The ⁴P terms of f⁹ with contact repulsion: a test of Hund's first rule by pair counting

Nine spin-½ fermions occupy the 14 states of one l = 3 shell, without spin–orbit coupling. With n_λ the number of pairs of orbital angular momentum λ,
H = 100 n₀ + 27 n₂ + 18 n₄ + 23 n₆,
scaled and rounded from a contact repulsion. Bound E, the lowest of the two ⁴P terms, and compare it with the term that Hund's rules pick.

Bounds are rounded outwards (lower ones down, upper ones up), and the distance to Hund's term up. Gaps and percentages come from the printed numbers.

Hund's term ⁶H occurs once and contains the determinant with m = 3, …, −3 up and m = 3, 2 down. That has n₀ = 2/7, n₁ = 27/7, n₂ = 10/7, n₃ = 9, n₄ = 18/7, n₅ = 106/7 and n₆ = 26/7, so E(⁶H) ≈ 198.86.

Minimizing ⟨H⟩ over mean n_λ ≥ 0, under conditions that every state obeys, bounds E from below. Of the 36 pairs, spin 3/2 makes Y = n₁ + n₃ + n₅ = S(S + 1)/2 + 3·9·7/8 = 51/2 triplets. L = 1 fixes X = 2 n₁ + 6 n₂ + 12 n₃ + 20 n₄ + 30 n₅ + 42 n₆ at 2 + 9·7·12 = 758. So E ≥ 189.0, at n₃ = 217/18, n₄ = 21/2 and n₅ = 121/9. The squares of the charge and spin multipoles of rank k ≤ 6 can't be negative: G_k = 9 + 2 Σ R_k n_λ ≥ 0 and G′_k = 27 + 2 (Σ_(λ odd) − 3 Σ_(λ even)) R_k n_λ ≥ 0, with the 6j symbol R_k = 7(−1)^λ{3 3 λ; 3 3 k}. The five holes form pairs too. In a channel of w = 2λ + 1 (singlet) or 3(2λ + 1) (triplet) states, reordering the operators counts h_λ = n_λ + w(1 − 2·9/14) ≥ 0 of them, so n₀ ≥ 2/7, n₁ ≥ 18/7, n₂ ≥ 10/7, n₃ ≥ 6, n₄ ≥ 18/7, n₅ ≥ 66/7 and n₆ ≥ 26/7. With v particles unpaired (the seniority), the quasi-spin Casimir gives n₀ = (9 − v)(7 − v)/28. Only v = 5 occurs here, so n₀ = 2/7.

Each step imposes the violated condition that raises the bound most. Only the closest runners-up are named.
1. Imposing n₀ ≥ 2/7 gives E ≥ 212.4, at n₀ = 2/7, n₃ = 493/42, n₄ = 143/14 and n₅ = 289/21. In its place, n₆ ≥ 26/7 would give 207.5, G′₄ (which was −15) would give 204.6 and n₂ ≥ 10/7 would give 201.8.
2. Imposing n₆ ≥ 26/7 gives E ≥ 231.0, at n₀ = 2/7, n₃ = 293/18, n₄ = 13/2, n₅ = 83/9 and n₆ = 26/7. In its place, G′₄ (which was −16) would give 229.6, n₂ ≥ 10/7 would give 225.2 and G₂ (which was −16) would give 218.2.
3. Imposing n₂ ≥ 10/7 gives E ≥ 243.8, at n₀ = 2/7, n₂ = 10/7, n₃ = 91/6, n₄ = 71/14, n₅ = 31/3 and n₆ = 26/7. In its place, n₁ ≥ 18/7 would give no gain.
4. Imposing n₁ ≥ 18/7 gains nothing, but moves the minimum to n₀ = 2/7, n₁ = 18/7, n₂ = 10/7, n₃ = 67/6, n₄ = 71/14, n₅ = 247/21 and n₆ = 26/7.
5. G₂ = 9 + (60 n₀ + 45 n₁ + 19 n₂ − 10 n₃ − 30 n₄ − 25 n₅ + 25 n₆)/30 is −7/6 there. Imposing G₂ ≥ 0 gains nothing, but moves the minimum to n₀ = 2/7, n₁ = 93/28, n₂ = 10/7, n₃ = 10, n₄ = 71/14, n₅ = 341/28 and n₆ = 26/7.
Now all 19 hold. The linear program's multipliers give a certificate, in which no term after the first is negative in this sector. Using Σ n_λ = 36,
H = 1707/7 + 82 h₀ + 5 h₆ + 9 h₂ − 18 (Y − 51/2) ≥ 1707/7.

The best ⁴P vector in 26 determinants, with n_λ ≈ 0.29, 4.04, 1.75, 8.98, 4.47, 12.48, 4.00, gives E ≤ 248.2. Its excess of 4.4 over 243.8 comes from the certificate's terms (multiplier times value in the unrounded state), led by 9·0.319 for h₂ (65%) and 5·0.283 for h₆ (32%). The other 3% is rounding. The linear program (4 ms) leaves a gap of 8.9% of 49.4, that vector's distance to ⁶H. For O cubic in the fermion operators, O†O + OO† ≥ 0 has no three-body part. These T1 and T2 conditions (90 ms) don't change the figure.
So 44.9 ≤ E − E(⁶H) ≤ 49.4. The ⁴P terms obey Hund's first rule, as is proved from step 1 on.

Lower and upper bounds on the lowest term of each of these types, measured from ⁶H:
term | how many | linear program | + T1, T2 | at most
⁴S | 1 | 91.8 | 93.3 | 99.8
⁴P | 2 | 44.9 | 44.9 | 49.4
⁴D | 3 | 44.9 | 44.9 | 50.3
⁴F | 4 | 44.9 | 45.5 | 47.9
⁴G | 4 | 44.9 | 46.3 | 51.3
⁴H | 3 | 44.9 | 47.2 | 51.0
⁴I | 3 | 45.1 | 48.4 | 51.8
⁴K | 2 | 46.7 | 49.8 | 51.6
⁴L | 1 | 48.5 | 51.4 | 56.5